Local energies of the spin-(3/2, ½) Ising chain with single-ion anisotropy and a field along x

Each cell n ∈ ℤ has spins aₙ and bₙ of lengths 3/2 and ½ (ħ = 1), and

H = Σₙ [−aᶻₙbᶻₙ − bᶻₙaᶻₙ₊₁ − 0.5 (aᶻₙ)² − aˣₙ − bˣₙ].

Bound the ground-state energy per cell, e, by Barta's inequality with Jastrow functions.

Bounds are rounded outwards (lower ones down, upper ones and ⟨H⟩ up). Gaps come from the printed bounds.

No off-diagonal element in the z basis is positive. The ground state is then nonnegative, so for any ψ > 0, e is an average of the local energy Hψ/ψ per cell over configurations, and at least its minimum. For spins of length s and z component m, put ψ = φ Π √binomial(2s, s + m). A step from m to m ± 1 then contributes s ∓ m in place of a square root. A pattern lists the sites in the order a₁, b₁, a₂, … and repeats. Single and double arrows are m = ±½ and ±3/2.

For φ = 1 the local energy is −4.625 on ⇑↑, −1.625 on ⇑↓, −2.625 on ↑↑, −3.125 on ⇑↑⇑↓ and −3.625 on ⇑↑↑↑, and a search of all patterns finds nothing lower than −4.625.

For φ = Πₙ u^((aᶻₙ)²), lowering aᶻₙ multiplies φ by u^(−2aᶻₙ + 1); lowering bᶻₙ, by 1 (with the values before the move).

pattern | local energy | at u = 5/3
⇑↑ | −3.125 − 1.5u⁻² | −3.6650
⇑↓ | −0.125 − 1.5u⁻² | −0.6650
↑↑ | −2.125 − 0.5u² | −3.5139
↑↓ | −1.125 − 0.5u² | −2.5139
⇑↑↑↑ | −2.625 − 0.75u⁻² − 0.25u² | −3.5894

Each piece of the local energy depends on at most two consecutive spins, so a configuration is a path through overlapping words, and the lowest is a cycle. The table shows a few, including the lowest from a search of them all, the pattern ⇑↑, so e ≥ −3.665.

For φ = Πₙ u^((aᶻₙ)²) v^(2 (aᶻₙbᶻₙ + bᶻₙaᶻₙ₊₁)), lowering aᶻₙ multiplies φ by u^(−2aᶻₙ + 1) v^(−2bᶻₙ₋₁ − 2bᶻₙ); lowering bᶻₙ, by v^(−2aᶻₙ − 2aᶻₙ₊₁).

pattern | local energy | at u = 7/5, v = 9/7
⇑↑ | −2.625 − 1.5u⁻²v⁻² − 0.5v⁻⁶ | −3.1987
⇑↓ | 0.375 − 1.5u⁻²v² − 0.5v⁶ | −3.1487
↑↑ | −0.625 − 1.5v⁻² − 0.5u²v² | −3.1524
↑↓ | 0.375 − 1.5v² − 0.5u²v⁻² | −2.6974
⇑↑↑↑ | −1.625 − 0.75u⁻²v⁻² − 0.5(v⁻⁴ + v⁻²) − 0.25u²v² | −3.1519

With words of three spins, the search finds no cycle below the pattern ⇑↑, so e ≥ −3.1987.

For φ = Πₙ u^((aᶻₙ)²) v^(2 (aᶻₙbᶻₙ + bᶻₙaᶻₙ₊₁)) w^(2 aᶻₙaᶻₙ₊₁) t^(2 bᶻₙbᶻₙ₊₁), lowering aᶻₙ multiplies φ by u^(−2aᶻₙ + 1) v^(−2bᶻₙ₋₁ − 2bᶻₙ) w^(−2aᶻₙ₋₁ − 2aᶻₙ₊₁); lowering bᶻₙ, by v^(−2aᶻₙ − 2aᶻₙ₊₁) t^(−2bᶻₙ₋₁ − 2bᶻₙ₊₁).

pattern | local energy | at u = 5/4, v = 5/4, w = 17/16, t = 17/15
⇑↑ | −2.625 − 1.5u⁻²v⁻²w⁻⁶ − 0.5v⁻⁶t⁻² | −3.1541
⇑↓ | 0.375 − 1.5u⁻²v²w⁻⁶ − 0.5v⁶t⁻² | −2.1526
↑↑ | −0.625 − v⁻²w⁻² − 0.5(v⁻²t⁻² + u²v²w²) | −2.8191
↑↓ | 0.375 − v²w⁻² − 0.5(v²t⁻² + u²v⁻²w²) | −2.1818
⇑↑↑↑ | −1.625 − 0.75u⁻²v⁻²w⁻² − 0.5(v⁻⁴t⁻² + v⁻²w⁻⁶) − 0.25u²v²w⁶ | −3.15711
⇑↑⇓↓ | −1.125 − 1.5u⁻²w⁶ − 0.5t² | −3.1484
⇑↓⇓↑⇓↓ | −23/24 − u⁻² − 0.5u⁻²v²w⁶ − (1/6)v⁶t² | −3.1343

With words of five spins, the search finds no cycle below the pattern ⇑↑↑↑, so e ≥ −3.1572.

A matrix-product state of bond dimension 8 gives e ≤ −3.0875. Each row below optimizes one factor for every product of z components of its type and of even degree. Distances count places in the order above. The factors printed above were simplified, so a row of the same type can do better. A gap is the distance to −3.0875 as a fraction of that bound's depth below the infinite-temperature energy of −0.625.

products | factors | e ≥ | gap | some lowest patterns | ⟨H⟩ in ψ | time
one site | 1 | −3.62501 | 22% | ⇑↑, ↑↑ | −2.37499 | 0.01 s
pairs, distance ≤ 1 | 3 | −3.186 | 4.0% | ⇑↑, ↑↑, ⇓↑ | −2.914 | 0.01 s
pairs, distance ≤ 2 | 5 | −3.155 | 2.7% | ⇑↑, ⇑↑⇓↓, ⇑↓⇓↑ | −2.960 | 0.02 s
pairs, distance ≤ 3 | 7 | −3.151 | 2.6% | ⇑↑, ⇓↓, ⇑↑⇑↓ | −2.965 | 0.04 s
pairs, distance ≤ 4 | 9 | −3.147 | 2.4% | ⇑↑, ⇓↓, ⇑↑⇓↓⇓↑ | not computed | 0.3 s
degree ≤ 4, distance ≤ 2 | 13 | −3.106 | 0.75% | ⇑↑, ↑↑, ⇓↓ | −3.009 | 0.2 s
degree ≤ 4, distance ≤ 3 | 25 | −3.101 | 0.55% | ⇑↑, ↑↑, ⇓↑ | −3.036 | 0.6 s

So local energies and that state give −3.101 ≤ e ≤ −3.0875. The lower bound comes from the optimized factors of the row “degree ≤ 4, distance ≤ 3”, by a separate certificate that is not printed. For comparison, locally translation-invariant density matrices on five spins give e ≥ −3.0906 (0.2 s), a gap of 0.0031, which is 4.4 times narrower than the 0.0135 of local energies. Altogether, with those density matrices, −3.0906 ≤ e ≤ −3.0875.